Cutting a C₂₄H₁₆ hydrocarbon with five hexagons into fragments: lower bounds in the Hubbard model

The molecule is C₂₄H₁₆, with the SMILES C(=Cc1ccc2ccc3cccc4ccc1c2c34)c1ccccc1. Its 24 carbons, numbered in that order, have one π orbital each, and the 28 bonds are 1–2–…–18, 19–20–21–22–23–24, 1–19, 3–16, 6–17, 9–18, 13–18 and 19–24. The Hamiltonian is H = −Σ tᵢⱼhᵢⱼ + U Σ nᵢ↑nᵢ↓, where hᵢⱼ = Σσ (c†ᵢσ cⱼσ + h.c.) hops along a bond. The hopping tᵢⱼ is 1.1 on 1–2, 0.9 on 1–19 and 2–3, and 1 on the other bonds, with U = 6.

We bound E₀, the lowest energy of this finite lattice model with 24 π electrons, using interacting pieces of at most six atoms.

Bounds are rounded outwards (lower ones down, upper ones up, after a tiny safety margin that can shift even round values). Gaps and percentages come from the printed numbers.

From above, the best determinant found, which breaks spin symmetry with |n↑ − n↓| up to 0.89, gives −8.936 and a matrix-product state of bond dimension 300 gives E₀ ≤ −11.413, with a hopping energy of −21.2. For a lower bound, put xᵢ = nᵢ − 1 and qᵢ = xᵢ²/2. Since Σxᵢ = 0, the on-site terms equal 6Σqᵢ. If H is cut into pieces, E₀ is at least the sum of their lowest eigenvalues, each taken over all electron numbers N and spins S (Anderson's bound).

Start with the bonds. Each term is shared equally among those of the 28 pieces that contain it. Like pieces share a row.

piece | how many | N, S | energy ≥
−1.1h₁₂ + 3(q₁ + q₂) | 1 | 2, 0 | −1.1628
−0.9h₁,₁₉ + 3q₁ + 2q₁₉ | 2 | 2, 0 | −0.9415
−h₃₄ + 2q₃ + 3q₄ | 10 | 2, 0 | −1.1085
−h₃,₁₆ + 2(q₃ + q₁₆) | 6 | 2, 0 | −1.2361
−h₄₅ + 3(q₄ + q₅) | 9 | 2, 0 | −1.0001

So E₀ ≥ −1.1628 − 2×0.9415 − 10×1.1085 − 6×1.2361 − 9×1.0001 = −30.5483. The pieces' ground states disagree: ⟨q₃⟩ is 0.107 in {2, 3} but 0.138 in {3, 16} (the symmetry-averaged trial state has 0.073). Moving a little of a term to the piece where it contributes the higher energy raises the sum.

The next table tunes the shares, then adds a free-electron piece that spans the whole graph (its minimum is −Σ|one-electron levels|), and then lets overlapping pieces trade terms Sᵢ·Sⱼ, xᵢxⱼ and longer hops that cancel in the sum. A linking piece is a bond that those rings miss, with its neighbours if that makes at most six.

pieces | how many | atoms in each | equal | tuned | free piece | trades | gap/hopping energy | seconds
bonds | 28 | 2 | −30.55 | −30.41 | −25.29 | −25.29 | 65% | 5.6
stars (an atom and its neighbours) | 24 | 3–4 | −17.58 | −14.53 | −14.53 | −14.36 | 14% | 8.5
connected triples | 40 | 3 | −19.54 | −16.90 | −16.90 | −16.87 | 26% | 14
hexagons with linking pieces | 8 | 4–6 | −14.90 | −14.01 | −14.01 | −13.88 | 12% | 19
connected sets of four | 66 | 4 | −18.95 | −13.96 | −13.96 | −13.53 | 10% | 86
bonds with all their neighbours | 28 | 4–6 | −16.92 | −13.41 | −13.41 | −13.03 | 7.6% | 76

For the bonds with all their neighbours, the three steps remove 64%, 0% and 7% of the equal shares' gap. The connected sets of four end above the hexagons with linking pieces, although the latter have up to six atoms.

Here is a whole certificate on the hexagons with linking pieces, with the shares from the column “tuned” rounded. One piece is left with no terms. A piece's slack is its mean in the trial state less its bound.

piece | copies | N, S | energy ≥ | slack
−0.5(h₁₂ + h₃₄) − 0.9h₂₃ − 0.7h₃,₁₆ + 0.4q₁ + 5.4q₂ + 5.3q₃ + 0.5q₄ + 0.8q₁₆ | 1 | 5, 1/2 | −1.290 | 0.260
−0.6h₁₂ − 0.9h₁,₁₉ − 0.5(h₁₉,₂₀ + h₁₉,₂₄) + 5.6q₁ + 0.6q₂ + 6q₁₉ + 0.5(q₂₀ + q₂₄) | 1 | 5, 1/2 | −1.135 | 0.169
−0.5h₃₄ − 0.3(h₃,₁₆ + h₁₆,₁₇) − (h₄₅ + h₅₆) − 0.4h₆,₁₇ + 0.7q₃ + 5.5q₄ + 6q₅ + 2.8q₆ + 1.8q₁₆ + 1.1q₁₇ | 1 | 6, 0 | −1.812 | 0.334
−(h₆₇ + h₇₈ + h₈₉) − 0.6(h₆,₁₇ + h₉,₁₈) − 0.4h₁₇,₁₈ + 3.2(q₆ + q₉) + 6(q₇ + q₈) + 1.9q₁₇ + 2.6q₁₈ | 1 | 6, 0 | −2.405 | 0.664
−(h₉,₁₀ + h₁₀,₁₁ + h₁₁,₁₂ + h₁₂,₁₃) − 0.4(h₉,₁₈ + h₁₃,₁₈) + 2.8(q₉ + q₁₃) + 6(q₁₀ + q₁₁ + q₁₂) + 0.7q₁₈ | 1 | 6, 0 | −2.502 | 0.390
−(h₁₃,₁₄ + h₁₄,₁₅ + h₁₅,₁₆) − 0.6(h₁₃,₁₈ + h₁₇,₁₈) − 0.7h₁₆,₁₇ + 3.2q₁₃ + 6(q₁₄ + q₁₅) + 3.4q₁₆ + 3q₁₇ + 2.7q₁₈ | 1 | 6, 0 | −2.574 | 0.736
−0.5(h₁₉,₂₀ + h₁₉,₂₄) − (h₂₀,₂₁ + h₂₁,₂₂ + h₂₂,₂₃ + h₂₃,₂₄) + 5.5(q₂₀ + q₂₄) + 6(q₂₁ + q₂₂ + q₂₃) | 1 | 6, 0 | −2.300 | 0.051

So E₀ ≥ −1.290 − 1.135 − 1.812 − 2.405 − 2.502 − 2.574 − 2.300 = −14.018. The slacks add up to 2.604, which is this certificate's gap up to rounding, and 28% of that lies in the piece on {13, 14, 15, 16, 17, 18}. The best entry in the table of all the cuts gives −13.03 ≤ E₀ ≤ −11.413.